Four electrons in a box with a barrier, in one dimension

Four electrons (ħ = m = 1) move in the continuum between hard walls at x = ±2, in the potential v(x) = χ[0.25, 0.75], where χ is 1 on its interval and 0 elsewhere. They have the softened Coulomb repulsion w(r) = 2/√(r² + 1). E is the lowest singlet, and E′ the lowest triplet.

Bounds, including those on w, one-electron levels and Onsager's cost, are rounded outwards (lower ones down, upper ones up). Tabulated gaps and the percentage recovered come from the printed numbers.

The lowest one-electron levels are:
orbital | free wavenumber | energy to first order in v | certified at least
1 | (1/4)π | 0.308 + 0.211 | 0.479
2 | (1/2)π | 1.234 + 0.125 | 1.371
3 | (3/4)π | 2.776 + 0.056 | 2.831
4 | π | 4.935 + 0.205 | 5.149
5 | (5/4)π | 7.711 + 0.083 | 7.795
Dropping w gives E ≥ 2 × 0.479 + 2 × 1.371 = 3.700, and w ≥ w(4) ≥ 0.485 for each of six pairs raises that to 6.610.

Onsager: w is positive definite, so the four electrons with countercharges 1, 1.1, 0.9 and 0.9 at −1.25, −0.5, 0.75 and 1.25 have energy ≥ 0, self-terms included. In place of their repulsion, v gains w(|x + 1.25|) + 1.1w(|x + 0.5|) + 0.9w(|x − 0.75|) + 0.9w(|x − 1.25|), at a cost of ½(4 + 1² + 1.1² + 0.9² + 0.9²)w(0) + 0.81w(0.5) + 1.1w(0.75) + 0.99w(1.25) + 0.99w(1.75) + 0.9w(2) + 0.9w(2.5) ≤ 14.732. The new levels give E ≥ 2 × 6.081 + 2 × 6.726 − 14.732 = 10.882, recovering 93% of w's effect (about 7.72).

A preliminary trial state gives E ≤ 11.43. Bazley's inequality w ≥ P[P(w + c)⁻¹P]⁻¹P − c holds for any projection P and shift c > 0. If P keeps the orbital products with energy under the cutoff 11.43 + 6c, all others stay at or above 11.43, and a finite matrix gives the bound. Projected singly, the pairs in the orbitals (1,1,2,2), even or odd under exchange, would trade means for harmonic means:
pair | number | ⟨w⟩ | 1/⟨1/(w + 0.7)⟩ − 0.7
(1,1) even | 1 | 1.569 | 1.503
(1,2) odd | 3 | 1.365 − 0.243 ≈ 1.122 | 1.076
(1,2) even | 1 | 1.365 + 0.243 ≈ 1.608 | 1.546
(2,2) even | 1 | 1.400 | 1.278
First order is about 3.700 + 1.569 + 3 × 1.122 + 1.608 + 1.400 ≈ 11.643. The cutoff 15.63 keeps 33 singlets and gives 11.422. The best trial state's main configurations in the first eight orbitals have these uncertified weights.
orbitals | energy | in that matrix's lowest state | in the best trial state
(1,1,2,2) | 2 × 0.479 + 2 × 1.371 = 3.700 | 0.9273 | 0.9275
(1,2,2,3) | 0.479 + 2 × 1.371 + 2.831 = 6.052 | 0.0569 | 0.0567
(1,1,2,4) | 2 × 0.479 + 1.371 + 5.149 = 7.478 | 0.0111 | 0.0111
(1,1,3,3) | 2 × 0.479 + 2 × 2.831 = 6.620 | 0.0019 | 0.0020
(1,1,2,3) | 2 × 0.479 + 1.371 + 2.831 = 5.160 | 0.0017 | 0.0017
(1,2,2,5) | 0.479 + 2 × 1.371 + 7.795 = 11.016 | 0.0003 | 0.0003
all others | – | 0.0008 | 0.0007

Rayleigh–Ritz gives upper bounds, and gaps are relative to w's effect, 7.72.
c | cutoff | states | lower | upper | gap | time
0.7 | 15.63 | 33 | 11.4229 | 11.4254 | 0.032% | 40 ms
2 | 23.43 | 90 | 11.42461 | 11.42484 | 0.0030% | 50 ms
5 | 41.43 | 324 | 11.424758 | 11.424802 | 0.00057% | 0.11 s
10 | 71.43 | 1060 | 11.424765 | 11.424799 | 0.00044% | 0.64 s
At the fixed cutoff 41.43, c = 0.25 gives 11.424724, c = 2.5 gives 11.424750, c = 5 gives 11.424758 and c = 5.5 gives only the omitted states' 41.43 − 6 × 5.5 = 8.43. Altogether 11.424765 ≤ E ≤ 11.424799. Even without w, the enclosures of the orbital energies would leave a gap of 3.8×10⁻⁵.

The same method encloses the other states.
state | bound without w | main orbitals and weight | lower | upper | minus E
lowest triplet | 5.160 | (1,1,2,3), 96% | 12.925636 | 12.925669 | [1.500837, 1.500904]
lowest quintet | 9.830 | (1,2,3,4), 99% | 17.079961 | 17.079996 | [5.655162, 5.655231]
The ratio of the quintet's excitation energy to the triplet's lies in [3.76783, 3.76806].

Other repulsions give:
w | E | E′ − E
0.2/√(r² + 1) | [4.49238, 4.49243] | [1.45692, 1.45702]
0.5/√(r² + 1) | [5.67128, 5.67133] | [1.45558, 1.45568]
1/√(r² + 1) | [7.61385, 7.61390] | [1.46204, 1.46213]
3/√(r² + 1) | [15.15270, 15.15275] | [1.56243, 1.56254]